A wire network of nine cells at flux 1/2 per square

· 1 2 3 ·
4 4 4 5 ·
4 4 4 6 7
· 8 8 9 ·

Equal digits mark the unit squares of one cell, and thin wires follow the cells' outlines. With f = 1/2 flux quanta per square, bound the lowest eigenvalue λ of (−i d/ds − a)², where a is the vector potential along a wire and junctions are Kirchhoff. In a superconductor, λ sets the Little–Parks shift of Tc.

Bounds are rounded outwards (lower ones down, upper ones up). Percentages come from the printed bounds.

From the picture's lower left corner, the junctions are at A(2, 4), B(3, 4), C(1, 3), D(2, 3), E(3, 3), F(4, 3), G(3, 2), H(4, 2), I(1, 1), J(3, 1), K(4, 1), L(3, 0). A ring of length P whose flux is δ from an integer costs at least (2πδ/P)². Share out each wire's kinetic energy among rings:

cells enclosed | wires | P | flux | level | share | share×level ≥
1 | AC AD CD | 4 | 1/2 | π²/16 | 1/4 | 0.1542
2 | AB AD BE DE | 4 | 1/2 | π²/16 | 1/4 | 0.1542
3 | BE BF EF | 4 | 1/2 | π²/16 | 1/4 | 0.1542
5 | EF EG FH GH | 4 | 1/2 | π²/16 | 1/4 | 0.1542
7 | HK HK′ | 4 | 1/2 | π²/16 | 1/4 | 0.1542
9 | JK JL KL | 4 | 1/2 | π²/16 | 1/4 | 0.1542
1, 4 | AC AD CI DE EG GJ IJ | 12 | 7/2 | π²/144 | 1/4 | 0.0171
4, 5 | CD CI DE EF FH GH GJ IJ | 12 | 7/2 | π²/144 | 1/4 | 0.0171
8, 9 | IJ IL JK KL | 8 | 3/2 | π²/64 | 1/4 | 0.0385
2, 4, 8 | AB AD BE CD CI EG GJ IL JL | 14 | 9/2 | π²/196 | 1/4 | 0.0125
6, 7, 9 | GH GJ HK′ JL KL | 8 | 3/2 | π²/64 | 1/4 | 0.0385
4, 5, 6, 8, 9 | CD CI DE EF FH HK IL KL | 14 | 11/2 | π²/196 | 1/4 | 0.0125

No wire's shares may exceed 1 in all, and each wire collects share×level from every ring through it. The phase θ is for later.

wire | cells beside it | ℓ | θ = 2πf∫x dy | share used | cost per probability
AB | 2 | 1 | 0 | 1/2 | 0.1542 + 0.0125 = 0.1667
AC | 1 | 2 | −π | 1/2 | 0.1542 + 0.0171 = 0.1713
AD | 1, 2 | 1 | −2π | 1 | 0.1542 + 0.1542 + 0.0171 + 0.0125 = 0.3380
BE | 2, 3 | 1 | −3π | 3/4 | 0.1542 + 0.1542 + 0.0125 = 0.3209
BF | 3 | 2 | −4π | 1/4 | 0.1542
CD | 1, 4 | 1 | 0 | 1 | 0.1542 + 0.0171 + 0.0125 + 0.0125 = 0.1963
CI | 4 | 4 | 0 | 1 | 0.0171 + 0.0171 + 0.0125 + 0.0125 = 0.0592
DE | 2, 4 | 1 | 0 | 1 | 0.1542 + 0.0171 + 0.0171 + 0.0125 = 0.2009
EF | 3, 5 | 1 | 0 | 1 | 0.1542 + 0.1542 + 0.0171 + 0.0125 = 0.3380
EG | 4, 5 | 1 | −3π | 3/4 | 0.1542 + 0.0171 + 0.0125 = 0.1838
FH | 5 | 1 | −4π | 3/4 | 0.1542 + 0.0171 + 0.0125 = 0.1838
GH | 5, 6 | 1 | 0 | 3/4 | 0.1542 + 0.0171 + 0.0385 = 0.2098
GJ | 4, 6 | 1 | −3π | 1 | 0.0171 + 0.0171 + 0.0125 + 0.0385 = 0.0852
HK | 6, 7 | 1 | −4π | 1/2 | 0.1542 + 0.0125 = 0.1667
HK′ | 7 | 3 | −5π | 1/2 | 0.1542 + 0.0385 = 0.1927
IJ | 4, 8 | 2 | 0 | 3/4 | 0.0171 + 0.0171 + 0.0385 = 0.0727
IL | 8 | 3 | −π | 3/4 | 0.0385 + 0.0125 + 0.0125 = 0.0635
JK | 6, 9 | 1 | 0 | 1/2 | 0.1542 + 0.0385 = 0.1927
JL | 8, 9 | 1 | −3π | 3/4 | 0.1542 + 0.0125 + 0.0385 = 0.2052
KL | 9 | 2 | −4π | 1 | 0.1542 + 0.0385 + 0.0385 + 0.0125 = 0.2437

The cheapest wire bounds the whole, so λ ≥ 0.0592, set by CI. From above, London's trial state has constant modulus. If its phase winds (0, 1, 0, 3, 1, 0, 1, 1, 1) times around the cells, its loop currents 2πj obey Kirchhoff's equations, with lengths as resistances and winding − flux as the source:

4j₁ − j₂ − j₄ = −1/2
−j₁ + 4j₂ − j₃ − j₄ = 1 − 1/2
−j₂ + 4j₃ − j₅ = −1/2
−j₁ − j₂ + 10j₄ − j₅ − j₆ − 2j₈ = 3 − 3
−j₃ − j₄ + 4j₅ − j₆ = 1 − 1/2
−j₄ − j₅ + 4j₆ − j₇ − j₉ = −1/2
−j₆ + 4j₇ = 1 − 1/2
−2j₄ + 6j₈ − j₉ = 1 − 1
−j₆ − j₈ + 4j₉ = 1 − 1/2

Thus j ≈ (−0.10264, 0.08127, −0.08043, 0.00816, 0.09699, −0.03975, 0.11506, 0.02285, 0.12077), and Σj×(right side) ≈ 0.31846. Times 4π², over the total length 31, this gives λ ≤ 0.4056. The windings (0, 1, 0, 3, 1, 1, 0, 1, 0) give the next-lowest value, 0.4513.

Solving on each wire gives an exact count. The levels below k² number Σ⌊kℓ/π⌋ plus the negative pivots of the Hermitian matrix with diagonal Σ cot kℓ and off-diagonals −Σexp(iθ)/sin kℓ.

Here every kℓ is below π, so only the pivots count.

k | pivots, A to L | count
0.374 | 6.17, 4.96, 3.26, 5.00, 7.60, 5.18, 6.56, 5.83, 1.23, 5.50, 5.10, 0.00092 | 0
0.3741 | 6.17, 4.96, 3.26, 5.00, 7.60, 5.18, 6.55, 5.83, 1.23, 5.50, 5.10, −0.0045 | 1

The count gives 0.139876 ≤ λ ≤ 0.139951. The rings reach 42% of that upper bound, and London's exceeds it by 190%.

The three methods at this and other fields:

flux f | rings' bound, best shares | λ | London's bound | windings
1/12 | 0.0250 | 0.0477 to 0.0478 | 0.0490 | (0, 0, 0, 1, 0, 0, 0, 0, 0)
1/6 | 0.0503 | 0.134 to 0.135 | 0.186 | (0, 0, 0, 1, 0, 0, 0, 0, 0)
1/4 | 0.0807 | 0.168 to 0.169 | 0.296 | (0, 0, 0, 2, 0, 0, 0, 1, 0)
1/3 | 0.0304 | 0.159 to 0.160 | 0.372 | (0, 1, 0, 2, 0, 1, 0, 1, 0)
5/12 | 0.0438 | 0.149 to 0.150 | 0.409 | (0, 0, 1, 3, 0, 1, 0, 1, 0)
1/2 | 0.0629 | 0.139876 to 0.139951 | 0.406 | (0, 1, 0, 3, 1, 0, 1, 1, 1)